Where are the electrons of Rn⁶⁺?

The radon ion Rn⁶⁺ has 80 electrons and a fixed nucleus, with H = Σᵢ(−½∇ᵢ² − 86/rᵢ) + W (continuum, nonrelativistic, atomic units), where W sums 1/rᵢⱼ over 3160 pairs. Let n count the electrons within R of the nucleus. Bound ⟨n⟩ in an exact ground state, of energy E, for R = 0.023, 0.08, 0.22, 0.64 and 2 bohr.

Bounds are rounded outwards (lower ones down, upper ones up). The gap and percentages come from the printed numbers.

The Hartree–Fock determinant [Xe] 4f¹⁴ 5d¹⁰ 6s² ¹S gives E ≤ −21859. So for any number t, a lower bound L on H + tn gives, in the ground state, t⟨n⟩ ≥ L − E ≥ L + 21859. Smearing the 80 electrons to Gaussians of width s lowers their repulsion, and their difference from a screening charge (charges q shaped like exp(−r²/a²)) has a positive Coulomb energy. Dropping that square gives Onsager's inequality W ≥ Σᵢu(rᵢ) − D, with u(r) = maxₛ[Σq erf(r/√(a² + s²))/r − 1/(√(2π)s)] and D = ΣΣqq′/√(π(a² + a′²)). That leaves independent electrons, whose lowest levels we add up. At t = 0, (q, a) = (3.6, 0.024), (15, 0.09), (34.6, 0.28), (26.1, 0.78) gives D ≤ 8340.48 (the unrounded sum of self-energies near 215, 997, 1706, 348 and cross terms near 654, 500, 136, 1991, 563, 1230). At a few radii, with one term for each Gaussian and the smeared electron's self-energy last, adding the terms as rounded:

r | best s | u(r) | screened charge 86 − ru
0.01 | 0.013 | 142 + 185 + 139 + 38 − 31 = 473 | 81.3
0.03 | 0.017 | 102 + 178 + 139 + 38 − 23 = 434 | 73.0
0.1 | 0.036 | 36.0 + 128.3 + 132.7 + 37.5 − 11.1 = 323.4 | 53.7
0.3 | 0.086 | 12.0 + 50.0 + 98.3 + 35.8 − 4.6 = 191.5 | 28.6
1 | 0.31 | 3.60 + 15.00 + 34.58 + 23.70 − 1.29 = 75.59 | 10.4
3 | 1.2 | 1.20 + 5.00 + 11.53 + 8.67 − 0.33 = 26.07 | 7.8

Lower bounds on the filled levels of −½∇² − 86/r + u are 1s² −3239.01, 2s² −559.84, 2p⁶ −542.19, 3s² −140.66, 3p⁶ −131.73, 3d¹⁰ −114.56, 4s² −36.09, 4p⁶ −31.99, 4d¹⁰ −24.26, 4f¹⁴ −13.61, 5s² −9.51, 5p⁶ −7.98, 5d¹⁰ −5.34, 6s² −3.49, so E ≥ −13892.68 − 8340.48 ≥ −22234. That gap, 375 or 1.7% of the upper bound's size, gets divided by t, so t can't be small, while a large t distorts the atom.

The term tn is a barrier of radius R for t > 0, which bounds the count from below, and a well for t < 0, which bounds it from above. The screening is refitted each time. The table has the best t tried from a round series, and, if that gives information, a smaller and a larger one.

R | t | L | count
0.023 | 700 | −20917 | ≥ 1.3
0.023 | 1500 | −19564 | ≥ 1.5
0.023 | 3000 | −17546 | ≥ 1.4
0.023 | −700 | −23682 | ≤ 2.7
0.023 | −1500 | −25524 | ≤ 2.5
0.023 | −3000 | −29742 | ≤ 2.7
0.08 | 150 | −20799 | ≥ 7.0
0.08 | 300 | −19506 | ≥ 7.8
0.08 | 700 | −16948 | ≥ 7.0
0.08 | −150 | −23822 | ≤ 13.1
0.08 | −300 | −25593 | ≤ 12.5
0.08 | −700 | −31360 | ≤ 13.6
0.22 | 50 | −20854 | ≥ 20.1
0.22 | 100 | −19590 | ≥ 22.6
0.22 | 200 | −17620 | ≥ 21.1
0.22 | −50 | −23750 | ≤ 37.9
0.22 | −100 | −25464 | ≤ 36.1
0.22 | −200 | −29477 | ≤ 38.1
0.64 | 20 | −21075 | ≥ 39.2
0.64 | 50 | −19651 | ≥ 44.1
0.64 | 100 | −18015 | ≥ 38.4
0.64 | −20 | −23497 | ≤ 81.9 (no information)
0.64 | −50 | −25633 | ≤ 75.5
0.64 | −100 | −29503 | ≤ 76.5
2 | 15 | −21157 | ≥ 46.8
2 | 30 | −20252 | ≥ 53.5
2 | 70 | −18289 | ≥ 51.0
2 | −700 | −78230 | ≤ 80.6 (no information)

For the barrier of height 100 and radius 0.22, (q, a) = (3.3, 0.023), (12, 0.082), (37.1, 0.31), (27.1, 0.84) gives D ≤ 7367.21 and, per electron, the lower bounds 1s² −3175.54, 2s² −491.80, 2p⁶ −475.34, 3s² −97.90, 3p⁶ −85.74, 3d¹⁰ −60.98, 4s² −30.13, 4p⁶ −26.11, 4d¹⁰ −18.95, 4f¹⁴ −13.91, 5s² −8.59, 5p⁶ −7.16, 5d¹⁰ −4.79, 6s² −3.22, so H + tn ≥ −12222.40 − 7367.21 ≥ −19590. Hence ⟨n⟩ ≥ (−19590 + 21859)/100 ≥ 22.6. Keeping the screening of t = 0 would give only 21.5.

For the well of depth 100 and radius 0.22, (q, a) = (4.1, 0.026), (15.7, 0.097), (34.5, 0.22), (25, 0.76) gives D ≤ 9704.12 and, per electron, the lower bounds 1s² −3296.37, 2s² −620.61, 2p⁶ −601.81, 3s² −193.68, 3p⁶ −187.18, 3d¹⁰ −174.38, 4s² −36.13, 4p⁶ −31.89, 4f¹⁴ −29.66, 4d¹⁰ −25.10, 5s² −9.46, 5p⁶ −7.98, 5d¹⁰ −5.64, 6s² −3.50, so H + tn ≥ −15759.10 − 9704.12 ≥ −25464. Hence ⟨n⟩ ≤ (−25464 + 21859)/(−100) ≤ 36.1. Keeping the screening of t = 0 would give only 37.8.

Taking the best rows, and that the count lies between 0 and 80:

R | subshells with ⟨r⟩ < R | determinant's count | certified count | enclosed charge 86 − ⟨n⟩
0.023 | 1s | 2.0 | 1.5 to 2.5 | 83.5 to 84.5
0.08 | 1s 2s 2p | 9.9 | 7.8 to 12.5 | 73.5 to 78.2
0.22 | 1s 2s 2p 3s 3p 3d | 28.4 | 22.6 to 36.1 | 49.9 to 63.4
0.64 | 1s 2s 2p 3s 3p 3d 4s 4p 4d 4f | 60.0 | 44.1 to 75.5 | 10.5 to 41.9
2 | 1s 2s 2p 3s 3p 3d 4s 4p 4d 4f 5s 5p 5d 6s | 79.0 | 53.5 to 80.0 | 6.0 to 32.5

The intervals span 50%, 47%, 48%, 52% and 34% of the determinant's counts. On average at most 26.5 electrons lie beyond 2 bohr.